Lower bounds from spin-reflection positivity for a 12-site piece of the triangular lattice in the attractive Hubbard model

The sites, with one orbital each, lie on a triangular grid:

   1   2   3   4
 5   6       7   8
   9  10  11  12

The 20 nearest-neighbour bonds are 1–2–3–4, 5–6, 7–8, 9–10–11–12, 1–5, 1–6, 2–6, 3–7, 4–7, 4–8, 5–9, 6–9, 6–10, 7–11, 7–12 and 8–12. The Hamiltonian is H = −t Σ hᵢⱼ + U Σ nᵢ↑nᵢ↓, where hᵢⱼ = Σσ (c†ᵢσ cⱼσ + h.c.) hops along a bond. Here t = 1 and U = −4, so energies are in units of t.

E(N) is the lowest energy of this finite lattice model with N electrons. We certify E(4) and its even neighbours.

Bounds are rounded outwards (lower ones down, upper ones up), unless marked ≈. Differences and percentages come from the printed numbers, and errors marked < are rounded up.

Every multiplet of 4 electrons has a state with two of each spin. Its amplitudes form a 66×66 matrix W, indexed by the up and down occupations a and b. H acts as L(W) = TW + WT + D∘W, where T is the one-body operator for two spinless fermions, ∘ multiplies entries and D(a, b) = −4a·b. So D is minus a Gram matrix.

Replacing a Hermitian W by |W| can't raise that term and changes no other, so some lowest state has W₀ ⪰ 0 (Lieb). If W ≻ 0 and L(W) ⪰ eW, then E(4) tr(W₀W) = tr(W₀L(W)) ≥ e tr(W₀W). This matrix form of Barta's bound needs only 66×66 factorizations for 4,356 amplitudes. The one-electron levels are −3.449, −3.077, −1.618, −0.618 (twice), 0.280, 0.618, 1.449, 1.545, 1.618 (twice) and 2.252. W = 1 has L(W) = 2T − 8, so the lowest two give e ≈ 2×(−6.526) − 8 = −21.052. The best determinant found gives −14.80908 and a converged Lanczos vector −15.53811. Errors below are measured from the latter, as shares of the correlation energy between the two, 0.72903.

The matrix exp(−βT) is a number-projected BCS state, and multiplying its entries by exp(−gD), a Gutzwiller factor, keeps it positive. With tr W² = 1 and δ = 10⁻⁷ added to the diagonal, the largest e and the Rayleigh quotient bracket E(4) (a dash is below −100):

β | g = 0 | g = 0.05 | g = 0.1 | g = 0.2 | g = 0.3
0.3 | [−16.7, −13.5] | [−17.1, −12.9] | [−17.5, −12.4] | [−18.3, −11.2] | [−18.9, −10.2]
0.5 | [−28, −14.60] | [−16.21, −14.4] | [−16.40, −14.1] | [−17.2, −12.9] | [−18.0, −11.6]
0.7 | [−75, −14.82] | [−23.1, −15.01] | [−16.01, −14.94] | [−16.6, −14.0] | [−17.4, −12.7]
1.5 | [–, −14.71] | [−38, −15.15] | [−21.9, −15.42] | [−16.36, −15.21] | [−16.9, −14.1]
3 | [–, −14.63] | [−48, −15.08] | [−31, −15.37] | [−23.8, −15.26] | [−21.3, −14.2]
10 | [–, −14.63] | [–, −15.08] | [–, −15.37] | [–, −15.26] | [–, −14.2]

The best lower bound here, at β = 0.7 and g = 0.1, errs by 65%, and the best upper bound, at β = 1.5 and g = 0.1, by 16%. The latter state's own lower bound is worse than that of W = 1. Lanczos vectors grown from W = 1 needn't be positive, so δ is tuned for their lower bounds.

steps | least eigenvalue of W | δ | E(4) ≥ | error | E(4) ≤ | error
4 | −0.01 | 0.1 | −16.41 | 120% | −14.647 | 122%
8 | −0.006 | 0.03 | −16.67 | 155% | −15.5303 | 1.1%
12 | −8×10⁻⁶ | 0.001 | −15.87 | 46% | −15.53805 | 0.0082%
16 | 8×10⁻⁵ | 10⁻⁴ | −15.562 | 3.3% | −15.53811 | <0.002%

After 44 Lanczos steps, W's eigenvalues begin 0.934, 0.145, 0.145, 0.140 and 0.140. With δ = 10⁻⁷ it proves −15.53814 ≤ E(4) ≤ −15.53811, in 0.02 s. Other sectors go the same way.

N | size of W | free electrons | E(N) ≥ | E(N) ≤ | E(N) − E(N − 2)
2 | 12 | −6.898 | −7.8525 | −7.8524 | –
4 | 66 | −13.052 | −15.5382 | −15.5381 | [−7.6858, −7.6856]
6 | 220 | −16.288 | −20.9794 | −20.9793 | [−5.4413, −5.4411]
8 | 495 | −17.524 | −25.6493 | −25.6491 | [−4.6700, −4.6697]

So at N = 4 the next pair costs 2.2443 to 2.2447 more than the last, against 2.918 for free electrons.